Certifying the spin gap of an open chain of 11 sites in the Hubbard model

The 11 sites have one orbital each, and the 10 bonds are 1–2–…–11. The Hamiltonian is H = −t Σ hᵢⱼ + U Σ nᵢ↑nᵢ↓, where hᵢⱼ = Σσ (c†ᵢσ cⱼσ + h.c.) hops along a bond. Here t = 1 and U = 2, so energies are in units of t.

For six electrons in this finite lattice model, E(S) is the lowest energy with total spin S. Which spin lies lowest, and by how much?

Bounds are rounded outwards (lower ones down, upper ones up). Gaps and percentages come from the rounded numbers.

The one-electron levels are ±1.932, ±1.732, ±1.414, ±1, ±0.518 and 0, so six free electrons close a shell below a gap of 0.414. Site by site, the frontier orbitals are (0.29, 0.41, 0.29, 0, −0.29, −0.41, −0.29, 0, 0.29, 0.41, 0.29) at −1.414 and (0.35, 0.35, 0, −0.35, −0.35, 0, 0.35, 0.35, 0, −0.35, −0.35) at −1.

S | multiplets | free electrons | E(S) ≤ (Lanczos vector)
0 | 9,075 | −10.16 | −8.870
1 | 13,068 | −9.74 | −8.612
2 | 4,620 | −8.53 | −7.824
3 | 462 | −6.60 | −6.595

The trial states suggest Δ = E(1) − E(0) ≈ 0.258, but a positive lower bound on Δ needs a lower bound on E(1) above −8.870. We minimize ⟨H⟩ over moments for which ⟨A†B⟩ is a positive semidefinite matrix, and verify the dual solution in interval arithmetic. The sector enters as ⟨A†Z⟩ = 0 for Z = Σnᵢ − 6 and the total Sᶻ − S and S⁺, which annihilate a multiplet's top state. Moments are averaged over the symmetry (1↔11, 2↔10, 3↔9, 4↔8, 5↔7). Rung 0 draws A and B from 1, cᵢσ, nᵢ, nᵢ↑nᵢ↓, cᵢ↑cᵢ↓ and the spins Sᵢ, and each later rung adds a family, all together with adjoints, spin-rotated images and i ↔ j.

rung | added | moments | seconds | E(0) ≥ | E(1) ≥ | Δ ≥ | Δ ≤
0 | – | 217 and 393 | 0.1 | −10.157 | −9.743 | −0.873 | 1.545
1 | nᵢ↓cᵢ↑ on the 11 sites | 302 and 563 | 0.3 | −9.356 | −9.053 | −0.183 | 0.744
2 | Sᶻᵢcⱼ↑ + S⁻ᵢcⱼ↓ on the 10 bonds | 573 and 1118 | 1.1 | −9.016 | −8.767 | 0.103 | 0.404
3 | Sᶻᵢcₖ↑ + S⁻ᵢcₖ↓ on the 9 pairs i, k two bonds apart | 944 and 1921 | 4.4 | −8.972 | −8.723 | 0.147 | 0.360
4 | c†ⱼ↓cᵢ↑cᵢ↓ on the 10 bonds | 1479 and 3015 | 12 | −8.963 | −8.707 | 0.163 | 0.351
5 | c†ᵢσ cⱼσ′ and cᵢσ cⱼσ′ on the 10 bonds | 1744 and 3727 | 22 | −8.939 | −8.676 | 0.194 | 0.327

Rung 2 is the first to prove Δ > 0, and the last bracket is 52% as wide as the expected gap. For the other spins, rung 0 without the condition on S⁺ gives E(S) ≥ −8.528 for all S ≥ 2. So the ground state is a singlet, and these bounds put every other spin at least 0.194 higher. The differences of each rung's two lower bounds, 0.303, 0.249, 0.249, 0.256 and 0.263 from rung 1 on, are only estimates. At rung 3, a rotation-invariant mixture with only ⟨S²⟩ ≥ 2 has 944 moments and gives E(1) ≥ −8.972, a loss of 0.249. Keeping Sᶻ = 1 but dropping the condition on S⁺ gives −8.723, with no loss at these digits.

Some uncertified moments at rung 5, beside the symmetry-averaged trial states', are:

moment | S = 0, optimum | S = 0, trial | S = 1, optimum | S = 1, trial
⟨Sᶻ₁⟩ | 0.000 | 0.000 | 0.132 | 0.137
⟨Sᶻ₂⟩ | 0.000 | 0.000 | 0.146 | 0.150
⟨Sᶻ₃⟩ | 0.000 | 0.000 | 0.029 | 0.016
⟨Sᶻ₄⟩ | 0.000 | 0.000 | 0.056 | 0.051
⟨Sᶻ₅⟩ | 0.000 | 0.000 | 0.096 | 0.104
⟨Sᶻ₆⟩ | 0.000 | 0.000 | 0.082 | 0.083
⟨h₁₂⟩ | 0.931 | 0.936 | 0.919 | 0.924
⟨h₂₃⟩ | 1.099 | 1.133 | 0.931 | 0.944
⟨h₃₄⟩ | 0.946 | 0.936 | 0.957 | 0.958
⟨h₄₅⟩ | 0.886 | 0.855 | 1.008 | 1.032
⟨h₅₆⟩ | 1.008 | 1.033 | 0.879 | 0.856
electrons per orbital at −1.732 | 1.914 | 1.929 | 1.885 | 1.933
electrons per orbital at −1.414 | 1.784 | 1.890 | 1.032 | 0.995
electrons per orbital at −1.000 | 0.197 | 0.085 | 0.933 | 0.980
electrons per orbital at −0.518 | 0.062 | 0.050 | 0.117 | 0.049

For other values of U the first rungs give these lower bounds on Δ.

U | E(0) ≤ | E(1) ≤ | difference | rung 1 | rung 2 | rung 3
−8 | −26.527 | −21.280 | 5.247 | 3.474 | 4.023 | 4.292
−2 | −12.579 | −11.687 | 0.892 | 0.326 | 0.544 | 0.613
1 | −9.409 | −9.091 | 0.318 | 0.157 | 0.260 | 0.277
4 | −8.185 | −7.999 | 0.186 | −0.713 | −0.130 | −0.060
8 | −7.548 | −7.432 | 0.116 | −1.247 | −0.368 | −0.291
16 | −7.111 | −7.046 | 0.065 | −1.614 | −0.548 | −0.476